Moment hierarchy for the mixed-field Ising antiferromagnet on the kagome lattice, g = 4, h = 0.4

Spins 1/2 with Pauli matrices X, Y, Z sit on the infinite kagome lattice (3.6.3.6). Its 2D cell has three sites (A1 to A3), and A2(0,1) is A2 shifted by (0,1) cells. Each cell's six bonds are equivalent, with J = 1: A1–A2, A1–A2(0,1), A1–A3, A1–A3(−1,1), A2–A3, A2–A3(−1,0).
H = Σ J ZᵢZⱼ − h Σ Xᵢ − g Σ Zᵢ counts each bond once, with g = 4 and h = 0.4. Bound the ground-state energy per site, e.

Bounds and proved ranges are rounded outwards (lower ends down, upper ends up). Gaps and percentages come from the printed numbers.

Let z be the mean of ⟨ZZ⟩ over the bonds, x that of ⟨X⟩ over the sites and m that of ⟨Z⟩ over the sites. Then e = 2z − 0.4 x − 4m. Squares give a first bound. Products are symmetrized, so that anticommuting strings cancel, and a string outside H is bounded by ±1.
Call A1 site 0 and A2, A3, A2(0,1), A3(−1,1) sites 1 to 4, with T₁ = Z₀Z₁+Z₀Z₂+Z₀Z₃+Z₀Z₄, T₂ = X₀ and T₃ = Z₀. For V = −0.78 − 0.24 T₁ + 0.22 T₂ + T₃,
  0 ≤ V² = 0.6084 + 0.3744 T₁ − 0.3432 T₂ − 1.56 T₃ + 0.0576 T₁² − 0.1056 T₁T₂ − 0.48 T₁T₃ + 0.0484 T₂² + 0.44 T₂T₃ + T₃².
On average T₁ = 4z, T₂ = x, T₃ = m, T₁² ≤ 12 + 4z, T₁T₂ = 0, T₁T₃ = 4m, T₂² = 1, T₂T₃ = 0 and T₃² = 1, so 1.728 z − 0.3432 x − 3.48 m ≥ −2.348.
Multiplying by 100/87 gives e ≥ −2.69886 + R, with the remainder R = 0.0138 z − 0.00552 x (rounded away from zero). Since z ≥ −1 and x ≤ 1, R ≥ −0.01932. So e ≥ −2.7182.

Any state bounds e from above. These repeat a unit along the given cell vectors, perhaps with commuting or disjoint gates on top, so that interval arithmetic can evaluate them on the infinite lattice.
optimized unit | repeated by | e ≤
three unentangled spins | (1,0) (0,1) | −2.1658
three spins with 6 commuting gates exp(−iθSᶻSᶻ), one a bond, in local axes | (1,0) (0,1) | −2.1970
one 12-site cluster | (2,0) (0,2) | −2.2003
one 12-site cluster joined by two 4-site gates | (2,0) (0,2) | −2.2132

The matrix ⟨P†Q⟩ over any list of operators is positive semidefinite in every state. A ground state averaged over symmetries keeps its energy, so entries can be equated under translations and 12 point operations, and many vanish or coincide by spin symmetries and time reversal. Optimizing over the remaining entries, or moments, is a semidefinite program, whose dual certificate is verified in interval arithmetic. The list is centred on A1, with 1 included, and reach is the sum of an operator's sites' distances from the centre, in bonds. For example, with A1, A2, A3, A2(0,1) as sites 0 to 3, the matrix's real part includes
P \ Q | Z₀ | Z₁ | Z₂ | Z₃ | iY₀
Z₀ | 1 | z | z | z | x
Z₁ | z | 1 | z | ⟨Z₁Z₃⟩ | 0
Z₂ | z | z | 1 | ⟨Z₂Z₃⟩ | 0
Z₃ | z | ⟨Z₁Z₃⟩ | ⟨Z₂Z₃⟩ | 1 | 0
iY₀ | x | 0 | 0 | 0 | 1

rung | operators added (how many) | moments | e ≥ | relative gap to −2.2132 | uncertified z, x, m | seconds
1 | X, Y, Z to reach 1 (15); H's own bond strings to reach 1 (4) | 20 | −2.2301 | 0.76% | 0.34, 0.61, 0.67 | <0.1
2 | X, Y, Z to reach 3 (81); H's own bond strings to reach 5 (34) | 201 | −2.2261 | 0.58% | 0.36, 0.60, 0.68 | 0.2
3 | other Pauli strings on bonds to reach 2 (48) | 532 | −2.2158 | 0.12% | 0.43, 0.59, 0.71 | 0.4
4 | products of spins two steps apart to reach 2 (108) | 1357 | −2.2150 | 0.081% | 0.44, 0.59, 0.72 | 2
5 | X, Y, Z to reach 4 (135); H's own bond strings to reach 6 (44); other Pauli strings on bonds to reach 4 (144); products of spins two steps apart to reach 3 (180) | 4103 | −2.2147 | 0.068% | 0.44, 0.59, 0.72 | 33
Three-spin products live on connected triples.

Starting from rung 4's −2.2150, each group of operators is either dropped or extended by one shell, and the extensions' gains were used to choose rung 5:
operators | e ≥ if dropped | next reach (how many) | moments | e ≥ if extended
X, Y, Z | −2.2158 | 4 (135) | 1876 | −2.2149
H's own bond strings | −2.2151 | 6 (44) | 1452 | −2.2149
other Pauli strings on bonds | −2.2191 | 3 (112) | 1977 | −2.2148
products of spins two steps apart | −2.2158 | 3 (180) | 2111 | −2.2148
three-spin products | absent | 2 (162) | 2480 | −2.2148
Dropping other Pauli strings on bonds costs most, 0.0041 or 228% of that rung's gap.

Rung 5 raises the −2.7182 worked out above to −2.2147, with a separate certificate that isn't printed. So −2.2147 ≤ e ≤ −2.2132. Diagonalizing 12 sites with periods (2,−2) (1,1) gives an uncertified −2.2151, which the lower bound rules out for the infinite lattice. Minimizing and maximizing a mean under rung 4 and e ≤ −2.2132 bounds it too.
symmetry-averaged mean | rung 5, uncertified | best trial state | proved range
z | 0.445 | 0.466 | 0.365 to 0.515
x | 0.590 | 0.591 | 0.561 to 0.617
m | 0.717 | 0.727 | 0.676 to 0.753
ZZ on A1–A2(1,0) (2 steps) | 0.531 | not run | 0.471 to 0.586
ZZ on A1–A1(0,1) (2 steps) | 0.531 | not run | 0.470 to 0.586
ZZ on A1–A1(1,0) (3 steps) | 0.507 | not run | 0.410 to 0.581
ZZ on A1–A2(−1,0) (3 steps) | 0.510 | not run | not run
ZZ on A1–A1(1,1) (4 steps) | 0.518 | not run | not run

At other values of g, rung 4 and a state with commuting gates, its repeating unit and angles chosen afresh for each row, give these bounds, beside the rung's uncertified means:
g | e ≥ | e ≤ | relative gap | z | x | m | ZZ on A1–A2(1,0)
1 | −1.0673 | −1.0602 | 0.67% | −0.32 | 0.35 | 0.28 | 0.28
2 | −1.3768 | −1.3738 | 0.22% | −0.31 | 0.23 | 0.33 | 0.32
3 | −1.7177 | −1.7118 | 0.34% | −0.26 | 0.29 | 0.36 | 0.33
5 | −3.0726 | −3.0723 | 0.0098% | 0.88 | 0.33 | 0.94 | 0.89
6 | −4.0392 | −4.0391 | 0.0025% | 0.96 | 0.19 | 0.98 | 0.96
8 | −6.0200 | −6.0199 | 0.0017% | 0.99 | 0.10 | 1.00 | 0.99